Three lower bounds compared for a well between two plateaus

(a) A particle on the line has H = −d²/dx² + V with V = 36 tanh⁴x − 4 tanh²x + 2 tanh x (ħ²/2m = 1). E₀ is its lowest energy. Bound E₀ by a solvable potential, by a factorization and by Temple's inequality.
(b) As in (a), with V = 36 tanh⁴x − 9 tanh²x + 2 tanh x.

Bounds are rounded outwards (lower ones down, upper ones up), and energy variances are rounded up. Gaps, percentages and ratios of misses come from the rounded numbers as printed.

(a) Put t = tanh x ∈ (−1, 1), so that t′ = 1 − t² and V = 36t⁴ − 4t² + 2t, which tends to 30 on the left and 34 on the right.

The Rosen–Morse potential V₀ = 88t²/9 + 16t/9 has levels eₙ = 88/9 − (8/3 − n)² − (64/81)/(8/3 − n)² while 8/3 − n > 2√2/3, and a continuum from 8. Since
  V − V₀ + 3/2 = 36t⁴ − 124t²/9 + 2t/9 + 3/2 = 36(t² − 1/5)² + (28/45)(t + 5/28)² + 253/6300 ≥ 0
min–max gives E₀ ≥ 23/9 − 3/2 = 19/18.

For real W(x), integrating ‖ψ′ + Wψ‖² by parts gives H = A†A + U, with A = d/dx + W and U = V + W′ − W². As A†A ≥ 0, E₀ ≥ inf U, and a number lies under U if the difference can be written with no negative term. With W = kt³ + bt + a, U = −k²t⁶ + (−2bk − 3k + 36)t⁴ − 2akt³ + (−b² − b + 3k − 4)t² + (2 − 2ab)t + b − a², and inf U is largest near a = 0.353, b = 2.39 and k = 2.91. For W = 72t³/25 + 59t/25 + 9/25,
  W′ = −216t⁴/25 + 157t²/25 + 59/25 and W² = 5184t⁶/625 + 8496t⁴/625 + 1296t³/625 + 3481t²/625 + 1062t/625 + 81/625
  U = −5184t⁶/625 + 8604t⁴/625 − 1296t³/625 − 2056t²/625 + 188t/625 + 1394/625
  U − 99/50 = (t + 1/3)²[(t − 5/12)²[(1 − t)(5184t/625 + 6048/625) + 1602/2125] + (9126/10625)(t − 33/52)²] + (8/625)(t − 11/12)² ≥ 0
so E₀ ≥ 99/50 = 1.98.

Let E₁ be the bottom of the rest of the spectrum. The Rosen–Morse potential V₀ = 20t² + 2t has levels eₙ = 20 − (4 − n)² − 1/(4 − n)² while 4 − n > 1, and a continuum from 18. Since
  V − V₀ + 4 = 36t⁴ − 24t² + 4 = 36(t² − 1/3)² ≥ 0
min–max gives E₁ ≥ 98/9 − 4 = 62/9. If E₁ ≥ ρ, then (H − E₀)(H − ρ) ≥ 0, so a state of mean energy η < ρ and variance σ² gives Temple's bounds η − σ²/(ρ − η) ≤ E₀ ≤ η.

For ψ = φ = (sech x)^(7/2), (H − 7/2)ψ = (36t⁴ − 79t²/4 + 2t)φ. Averaging over the normalized φ², (n + 7)⟨tⁿ⁺¹⟩ = n⟨tⁿ⁻¹⟩, so ⟨t⟩ = 0, ⟨t²⟩ = 1/8, ⟨t³⟩ = 0, ⟨t⁴⟩ = 3/80, ⟨t⁵⟩ = 0, ⟨t⁶⟩ = 1/64 and ⟨t⁸⟩ = 1/128. Then
  (ψ, (H − 7/2)ψ) = ⟨36t⁴ − 79t²/4 + 2t⟩ = 27/20 − 79/32 = −179/160
  ‖(H − 7/2)ψ‖² = ⟨1296t⁸ − 1422t⁶ + 144t⁵ + 6241t⁴/16 − 79t³ + 4t²⟩ = 81/8 − 711/32 + 18723/1280 + 1/2 = 3883/1280
so η = 7/2 − 179/160 = 381/160 and σ² = 3883/1280 − (179/160)² < 1.79. Thus E₀ ≥ 381/160 − 1.79/(62/9 − 381/160) > 1.984.

So 1.984 ≤ E₀ ≤ 2.382, a gap of 14% of the zero-point energy (2.92). Numerically (uncertified) E₀ ≈ 2.2462. On the same scale the lower bounds 1.055, 1.980 and 1.984 miss it by 41%, 9.1% and 9.0%, and the upper by 4.7%.

(b) Put t = tanh x ∈ (−1, 1), so that t′ = 1 − t² and V = 36t⁴ − 9t² + 2t, which tends to 25 on the left and 29 on the right.

The Rosen–Morse potential V₀ = 6t² + 2t has levels eₙ = 6 − (2 − n)² − 1/(2 − n)² while 2 − n > 1, and a continuum from 4. Since
  V − V₀ + 25/16 = 36t⁴ − 15t² + 25/16 = 36(t² − 5/24)² ≥ 0
min–max gives E₀ ≥ 7/4 − 25/16 = 3/16.

With W = kt³ + bt + a, U = −k²t⁶ + (−2bk − 3k + 36)t⁴ − 2akt³ + (−b² − b + 3k − 9)t² + (2 − 2ab)t + b − a², and inf U is largest near a = 0.418, b = 1.80 and k = 3.05. For W = 3t³ + 15t/8 + 3/8,
  W′ = −9t⁴ + 57t²/8 + 15/8 and W² = 9t⁶ + 45t⁴/4 + 9t³/4 + 225t²/64 + 45t/32 + 9/64
  U = −9t⁶ + 63t⁴/4 − 9t³/4 − 345t²/64 + 19t/32 + 111/64
  U − 13/12 = (t + 5/12)²[(t − 1/2)²[(1 − t)(9t + 21/2) + 5/16] + (t − 19/24)² + 1/768] + (161t/4608 + 24125/331776) ≥ 0
so E₀ ≥ 13/12 > 1.08.

The Rosen–Morse potential V₀ = 20t² + 2t has levels eₙ = 20 − (4 − n)² − 1/(4 − n)² while 4 − n > 1, and a continuum from 18. Since
  V − V₀ + 47/8 = 36t⁴ − 29t² + 47/8 = 36(t² − 29/72)² + 5/144 ≥ 0
min–max gives E₁ ≥ 98/9 − 47/8 = 361/72 > 5.

For ψ = φ = sech³x, (H − 3)ψ = (36t⁴ − 21t² + 2t)φ. Averaging over the normalized φ², (n + 6)⟨tⁿ⁺¹⟩ = n⟨tⁿ⁻¹⟩, so ⟨t⟩ = 0, ⟨t²⟩ = 1/7, ⟨t³⟩ = 0, ⟨t⁴⟩ = 1/21, ⟨t⁵⟩ = 0, ⟨t⁶⟩ = 5/231 and ⟨t⁸⟩ = 5/429. Then
  (ψ, (H − 3)ψ) = ⟨36t⁴ − 21t² + 2t⟩ = 12/7 − 3 = −9/7
  ‖(H − 3)ψ‖² = ⟨1296t⁸ − 1512t⁶ + 144t⁵ + 441t⁴ − 84t³ + 4t²⟩ = 2160/143 − 360/11 + 21 + 4/7 = 3953/1001
so η = 3 − 9/7 = 12/7 and σ² = 3953/1001 − (9/7)² < 2.3. Thus E₀ ≥ 12/7 − 2.3/(5 − 12/7) = 71/70 > 1.01.

So 1.08 ≤ E₀ ≤ 1.72, a gap of 23% of the zero-point energy (2.84). Numerically (uncertified) E₀ ≈ 1.525. On the same scale the lower bounds 0.18, 1.08 and 1.01 miss it by 47%, 16% and 18%, and the upper by 6.9%. Here the factorization comes 0.515/0.445 ≈ 1.2 times closer than Temple's inequality.